Casimir bounds for spins 1/2 on a 6-site fragment of the face-centred cubic lattice

All 6 sites have spin s = 1/2. H = Σ J Sᵢ·Sⱼ over 9 bonds:
J = 3 on 1–2, 1–4, 1–5, 2–4, 2–5, 4–5
J = −1 on 3–4, 3–6, 4–6
Bound E₀, the lowest of its 64 energies, by splitting H into solvable pieces.

Bounds are rounded outwards (lower ones down, upper ones up). Gaps, the slack and its shares come from the printed numbers.

If H is a sum of pieces, E₀ is at least the sum of their lowest eigenvalues. S(A) sums the spins on the sites A, so S(A)² = Σ s(s+1) + 2Σ Sᵢ·Sⱼ. Two such spins of sizes a and b, coupled to c (written a ⊗ b → c), have S(A)·S(B) = [c(c+1) − a(a+1) − b(b+1)]/2. Images are under the 12 symmetries generated by (2 5), (1 2) and (3 6).

Minimizing each bond, E₀ ≥ −6×3×(1/2)×(1/2 + 1) − 3×(1/2)×(1/2) = −14.25. That would need S₁·S(2,4,5) = −3×0.75 = −2.25, below its minimum −1.25.

A star is a site with some of its neighbours. A linear program shares the couplings among stars:
  1.5 S₁·S(2,4,5) ≥ −1.5×(1/2)×(3/2 + 1) = −1.875; likewise S₂·S(1,4,5) and S₅·S(1,2,4)
  1.5 S₄·S(1,2,5) ≥ −1.5×(1/2)×(3/2 + 1) = −1.875
  −S₃·S₄ ≥ −(1/2)×(1/2) = −0.25; likewise S₄·S₆
  −S₃·S₆ ≥ −(1/2)×(1/2) = −0.25
Pairs in several pieces get their full J: 2×1.5 = 3 on 1–2, 1–4 (and pairs equivalent by symmetry). So E₀ ≥ −3×1.875 − 1.875 − 2×0.25 − 0.25 = −8.25. No weights do better: ⟨Sᵢ·Sⱼ⟩ = −5/12 on 1–2, 1–4, 1–5, 2–4, 2–5, 4–5; 0.25 on 3–4, 3–6, 4–6 obeys all such inequalities at this energy. But it makes S(1,2,4,5)² = 3 + 2×(−6×5/12) = −2, below its minimum 0.

Adding triangles and tetrahedra:
  1.5 S(1,2,4,5)² ≥ 0
  −S₃·S₄ ≥ −(1/2)×(1/2) = −0.25; likewise S₄·S₆
  −S₃·S₆ ≥ −(1/2)×(1/2) = −0.25
Subtract the squares' s(s+1) terms, 6×0.75 = 4.5. So E₀ ≥ −2×0.25 − 0.25 − 4.5 = −5.25. Bicliques such as S(1,2)·S(4,5) gain nothing.

Any state's mean energy bounds E₀ from above. A collinear state with 2, 5 down frustrates 1–4, 2–5 and gives −4×0.75 − 3×0.25 + 2×0.75 = −2.25. In a coupled state Sᵢ acts as gᵢS(A) (projection theorem), with g = 1 at first. Joining A to B adds the energy K times the product S(A)·S(B), where K = Σ J gᵢgⱼ over the bonds between them:
  Align S(1,5) to 1: g = 1/2, inner bonds 3×0.25 = 0.75.
  Align S(2,4) to 1: g = 1/2, inner bonds 3×0.25 = 0.75.
  Align S(3,6) to 1: g = 1/2, inner bonds −1×0.25 = −0.25.
  S(1,5) with S(2,4), 1 ⊗ 1 → 0: product (0 − 2 − 2)/2 = −2, K = 4×3×(1/2)×(1/2) = 3, energy −6.
So E₀ ≤ 2×0.75 − 0.25 − 6 = −4.75, with S = 1 carried by S(3,6).

method | certified E₀ | relative gap to −4.88745
9 bonds | ≥ −14.2500 | 192%
+ 40 stars | ≥ −8.2500 | 69%
+ 6 triangles and tetrahedra | ≥ −5.2500 | 7.4%
+ 3 bicliques | ≥ −5.2500 | 7.4%
+ mixtures of S(A)², S(B)², S(A)·S(B) (<0.1 s) | ≥ −5.2500 | 7.4%
SDP, ⟨O†O⟩ ≥ 0 for O linear in the spins (5 moments, <0.1 s) | ≥ −6.7501 | 38%
SDP, O quadratic (13 moments, <0.1 s) | ≥ −4.88746 | <0.001%
collinear | ≤ −2.2500 | 54%
coupled | ≤ −4.7500 | 2.8%
diagonalization (blocks ≤ 9, <0.1 s) | −4.88746 to −4.88745 | 0

Uncertified ⟨Sᵢ·Sⱼ⟩, averaged over images, in one of the degenerate ground states (coupled state in brackets): −0.250 (−0.250) on 1–2, −0.238 (−0.250) on 1–4, 0.123 (0.000) on 3–4, 0.250 (0.250) on 3–6. The last split's slack, −4.88745 + 5.25 = 0.36255, divides among its pieces by how far their means in that state (from unrounded correlations) exceed their minima:
piece | mean | minimum | share with images
−S₃·S₄ | −0.123 | −0.25 | 70%
1.5 S(1,2,4,5)² | 0.109 | 0 | 30%
−S₃·S₆ | −0.25 | −0.25 | 0%

Diagonalization finds S = 1 for the ground state. It puts other total spins, led by 0, above −3.7501, so at least 1.13735 higher.